Frustrating spins 1/2 on an 8-site fragment of the triangular lattice

All 8 sites have spin s = 1/2. H = Σ J Sᵢ·Sⱼ over 11 bonds:
J = 2 on 2–3, 2–4, 4–6, 6–7
J = 1 on 1–2, 3–5, 4–5, 5–7, 6–8
J = x on 2–5, 5–6
As x rises from 0, bound the first point x* at which the ground state's total spin changes.

Bounds are rounded outwards (lower ones down, upper ones up), and the intercepts and slopes of the states' lines are rounded up. Percentages come from the printed bounds.

Write H = A + xB. For x ≤ 0, Lieb–Mattis applies to the sublattices {1,3,4,7,8} and {2,5,6}, of spins 5×1/2 = 5/2 and 3×1/2 = 3/2, so S = 1. Let E be the lowest energy with S = 1, and F that of the other 4 sectors. Certified diagonalization (<0.1 s) gives, at x = 0:
S | multiplets | energy ≥ | slope ⟨B⟩ ≤
0 | 14 | −5.157 | 0.435
1 | 28 | −5.300 | 0.445
2 | 20 | −3.914 | 0.238
3 | 7 | −1.002 | 0.409
4 | 1 | 3.249 | 0.501

Split B into solvable pieces, with S(…) summing spins:
  S₅·S(2,6) ≥ −(1/2)×(1 + 1) = −1
So B ≥ −1. By Weyl, F ≥ −5.157 − x while E's state at x = 0 gives E ≤ −5.299 + 0.445x, so x* ≥ 0.142/1.445 ≥ 0.0982.

E and F are concave, so they lie above their chords and below their states' lines ⟨A⟩ + x⟨B⟩. The spin holds while one of E's lines is under F's chords, and has changed once one of F's lines is under E's chords. A coarse scan first finds the spin changed at x = 2, so start there.
x = 2: E ≥ −4.509 with line −4.808 + 0.15x, and F ≥ −4.572 (S = 2) with line −2.937 − 0.817x.
  −5.299 + 0.445x minus F's chord is −0.142 at 0 and 0.163 at 2, so x* ≥ 2×0.142/0.305 ≥ 0.93.
  −2.937 − 0.817x minus E's chord is 2.363 at 0 and −0.062 at 2, so x* ≤ 2×2.363/2.425 ≤ 1.95.
x = 1.5: E ≥ −4.663 with line −5.236 + 0.383x, and F ≥ −4.528 (S = 0) with line −5.123 + 0.398x.
  [0, 1.5] is safe: at worst, where two of E's lines meet at 0.063/0.062, −4.846 < −4.731.
  −5.236 + 0.383x minus F's chord is −0.1335 at 1.5 and 0.102 at 2, so x* ≥ 1.5 + 0.5×0.1335/0.2355 ≥ 1.78.
x = 1.9: E ≥ −4.53 with line −5.002 + 0.25x, and F ≥ −4.491 (S = 2) with line −2.979 − 0.795x.
  [1.5, 1.9] is safe: at worst, at 1.9, −4.527 < −4.491.
  −5.002 + 0.25x minus F's chord is −0.036 at 1.9 and 0.07 at 2, so x* ≥ 1.9 + 0.1×0.036/0.106 ≥ 1.9339.
  −2.937 − 0.817x minus E's chord is 0.0407 at 1.9 and −0.062 at 2, so x* ≤ 1.9 + 0.1×0.0407/0.1027 ≤ 1.9397.

So 1.9339 ≤ x* ≤ 1.9397. The width is 0.30% of the lower end, and Weyl's bound reached 5.1% of that end. To first order in x, S = 2 would cross at (−3.914 + 5.3)/(0.445 − 0.238) ≈ 6.70. Classical spins start to cant near 1.07. Further diagonalization finds a ground state with S = 2 at x = 1.95, 2, 3, 5 and 10.